Free energy of the Ising antiferromagnet on a three-dimensional net with coordination 6 and 7

The infinite net has sites A, B and C in each cell (x,y,z). The bonds are A–A(0,1,0), A–B, A–B(0,1,0), A–C, A–C(0,0,−1), B–B(0,1,0), B–B(0,0,1), B–C(−1,0,0), C–C(0,1,0), C–C(0,0,1) and their translates, where a bare letter means cell 0. Each site has a spin + or −, and δᵢⱼ is 1 for equal spins and 0 otherwise. The Boltzmann weight has a factor (4/5)^δᵢⱼ for each bond. Up to a shift of the energy's zero, that is H = −ΣJσᵢσⱼ with βJ = −0.112. Z sums these weights on a box of N sites with free boundaries. Bound p = lim (ln Z)/N, which is −βf per site.

Bounds are rounded outwards (lower ones down, upper ones up). Gaps and percentages come from the printed numbers.

The best product state found is uniform. By Gibbs–Bogoliubov, p is at least any state's entropy plus its mean log weight, here ln 2 + (5/3) ln(4/5), so p ≥ 0.3212.

Order the sites by z, then y, then x, then letter, and write the weight as a product of one factor W per site, which depends on that site and on a few earlier ones, its shield. Summing over the last site turns its W into a number R(shield), and so on backwards, so each site multiplies Z by between min R and max R. Moving a positive factor from some sites in one W to their translates in another leaves p unchanged, and can make R more even. Each site is numbered 0, and its shield 1, 2, … is the first k of its list, but always includes those before the semicolon, with which it interacts.
A: A(0,−1,0), C(0,0,−1); C(0,1,−1), C(−1,0,0), B(0,1,−1), B(0,−1,0), B(0,0,−1), C(0,−1,0), B(0,2,−1), C(0,2,−1), C(−1,1,−1), A(1,−1,0)
B: A, C(−1,0,0), B(0,−1,0), A(0,−1,0), B(0,0,−1); B(0,1,−1), C(0,−1,0), C(0,1,−1), B(0,2,−1), C(−1,1,−1), C(0,−2,0), C(0,2,−1)
C: A, C(0,−1,0), C(0,0,−1); C(0,1,−1), A(1,−1,0), B(1,−1,0), B(1,0,−1), B(1,1,−1), B, C(1,0,−1), C(0,2,−1), C(1,−1,0)
Shield states are listed up to reversing all spins.

With nothing moved, only the sites that interact with site 0 matter.
A: W = (4/5)^(δ₀₁ + δ₀₂), so R(++) = 16/25 + 1 = 41/25, R(+−) = 2×4/5 = 8/5.
B: W = (4/5)^(δ₀₁ + δ₀₂ + δ₀₃ + δ₀₄ + δ₀₅), so R(+++++) = 0.328 + 1 = 1.328, R(++++−) = R(+++−+) = R(++−++) = R(+−+++) = R(+−−−−) = 0.410 + 0.800 = 1.210, and otherwise R = 1.152.
C: W = (4/5)^(δ₀₁ + δ₀₂ + δ₀₃), so R(+++) = 64/125 + 1 = 189/125, R(++−) = R(+−+) = R(+−−) = 16/25 + 4/5 = 36/25.
Hence, rounding outwards, 8/5 × 1.152 × 36/25 ≤ e^(3p) ≤ 41/25 × 1.328 × 189/125, and 0.325 ≤ p ≤ 0.398.

At k = 2, move factors from 3,4 of B to 0,1 of B.
A: W = (4/5)^(δ₀₁ + δ₀₂), so R(++) = 16/25 + 1 = 41/25, R(+−) = 2×4/5 = 8/5.
B: W = (4/5)^(δ₀₁ + δ₀₂ + δ₀₃ + δ₀₄ + δ₀₅) · (11/10)^(δ₀₁ − δ₃₄), so R(+++++) = 1.237, R(++++−) = R(+−+++) = 1.137, R(+++−+) = R(++−++) = 0.451 + 0.800 = 1.251, R(++−−+) = R(+−++−) = 0.512 + 0.582 = 1.094, R(++−−−) = R(+−−−+) = 1.105, R(+−+−−) = R(+−−+−) = 1.216, R(+−−−−) = 1.172, and otherwise R = 1.203.
C: W = (4/5)^(δ₀₁ + δ₀₂ + δ₀₃), so R(+++) = 64/125 + 1 = 189/125, R(++−) = R(+−+) = R(+−−) = 16/25 + 4/5 = 36/25.
Hence, rounding outwards, 8/5 × 1.093 × 36/25 ≤ e^(3p) ≤ 41/25 × 1.251 × 189/125, and 0.307 ≤ p ≤ 0.378.

At k = 4, move factors from 1,2 of A to 0,3 of A; 1,2 of B to 0,4 of A; 1,4 of B to 0,1 of A; 3,4 of B to 0,1 of B; 1,3 of C to 0,2 of A and 2,3 of C to 0,4 of C.
A: W = (4/5)^(δ₀₁ + δ₀₂) · (62/61)^(δ₀₃ − δ₁₂) · (27/26)^(δ₀₁ + δ₀₄) · (36/35)^δ₀₂, so R(++++) = 0.710 + 0.984 = 1.694, R(+++−) = 1.705, R(++−+) = 1.698, R(++−−) = 0.673 + 1.038 = 1.711, R(+−++) = 1.700, R(+−+−) = 1.699, R(+−−+) = 1.699, R(+−−−) = 1.699.
B: W = (4/5)^(δ₀₁ + δ₀₂ + δ₀₃ + δ₀₄ + δ₀₅) · (26/27)^(δ₁₂ + δ₁₄) · (19/18)^(δ₀₁ − δ₃₄), so R(+++++) = 1.182, R(++++−) = 1.083, R(+++−+) = 1.187, R(+++−−) = R(+−−++) = 1.137, R(++−++) = 1.143, R(++−+−) = 1.095, R(++−−+) = R(+−++−) = 0.493 + 0.584 = 1.077, R(++−−−) = 1.083, R(+−+++) = 1.124, R(+−+−+) = 1.180, R(+−+−−) = 1.188, R(+−−+−) = 1.144, R(+−−−+) = 1.125, R(+−−−−) = 0.800 + 0.388 = 1.188.
C: W = (4/5)^(δ₀₁ + δ₀₂ + δ₀₃) · (35/36)^(−δ₀₄ + δ₁₃ + δ₂₃), so R(++++) = 0.498 + 0.945 = 1.443, R(+++−) = 0.484 + 0.972 = 1.456, R(++−+) = 0.658 + 0.800 = 1.458, R(++−−) = 0.640 + 0.823 = 1.463, R(+−++) = R(+−−−) = 0.640 + 0.778 = 1.418, R(+−+−) = R(+−−+) = 0.622 + 0.800 = 1.422.
Hence, rounding outwards, 1.693 × 1.076 × 1.417 ≤ e^(3p) ≤ 1.712 × 1.189 × 1.463, and 0.316 ≤ p ≤ 0.364.

Next, arbitrary moved factors are optimized for each side separately, the lower one by a local search. The upper bound is then the Markov entropy decomposition, which replaces the entropy per site by that of a site given its shield. Gaps are relative to Δ = p − 0.3212, the gain over uniformly random states, which is 0.0198 at the midpoint of the best bounds.
k | shield states | p ≥ | p ≤ | gap/Δ | time
2 | 22 | 0.325 | 0.367 | 212% | 0.08 s
3 | 24 | 0.329 | 0.364 | 177% | 0.09 s
4 | 32 | 0.329 | 0.358 | 146% | 0.1 s
5 | 48 | 0.329 | 0.357 | 141% | 0.1 s
6 | 96 | 0.331 | 0.351 | 101% | 0.1 s
8 | 384 | 0.3386 | 0.3432 | 23% | 0.3 s
10 | 1,536 | 0.3394 | 0.3424 | 15% | 0.9 s
12 | 6,144 | 0.3399 | 0.3420 | 11% | 11 s

Adding B(0,−1,0) for A, B(0,1,−1) for B and B(1,−1,0) for C at k = 6 divides the gap by 1.4, while adding B(0,1,−1) for A and A(1,−1,0) for C at k = 5 removes 3.4% of it. The Bethe approximation, 0.3419, is not excluded by the bounds. At k = 8, the upper bound is 0.398 with nothing moved, no better with one-site factors, 0.3434 with pairs, no better with triples and 0.3432 with four-site factors, as with all factors.

The local distribution that attains the k = 12 upper bound has, uncertified, ⟨δᵢⱼ⟩ = 0.444, against 0.500 in the product state. With the weight (4/5)^(δᵢⱼ) changed to w^(δᵢⱼ), the bounds on p are these.
w | product state ≥ | k = 8 ≥ | k = 8 ≤
1/2 | −0.324 | −0.333 | −0.241
2/3 | 0.017 | 0.068 | 0.093
3/4 | 0.213 | 0.2413 | 0.2507
4/5 | 0.321 | 0.3386 | 0.3432
5/6 | 0.389 | 0.4012 | 0.4039
7/8 | 0.470 | 0.4772 | 0.4783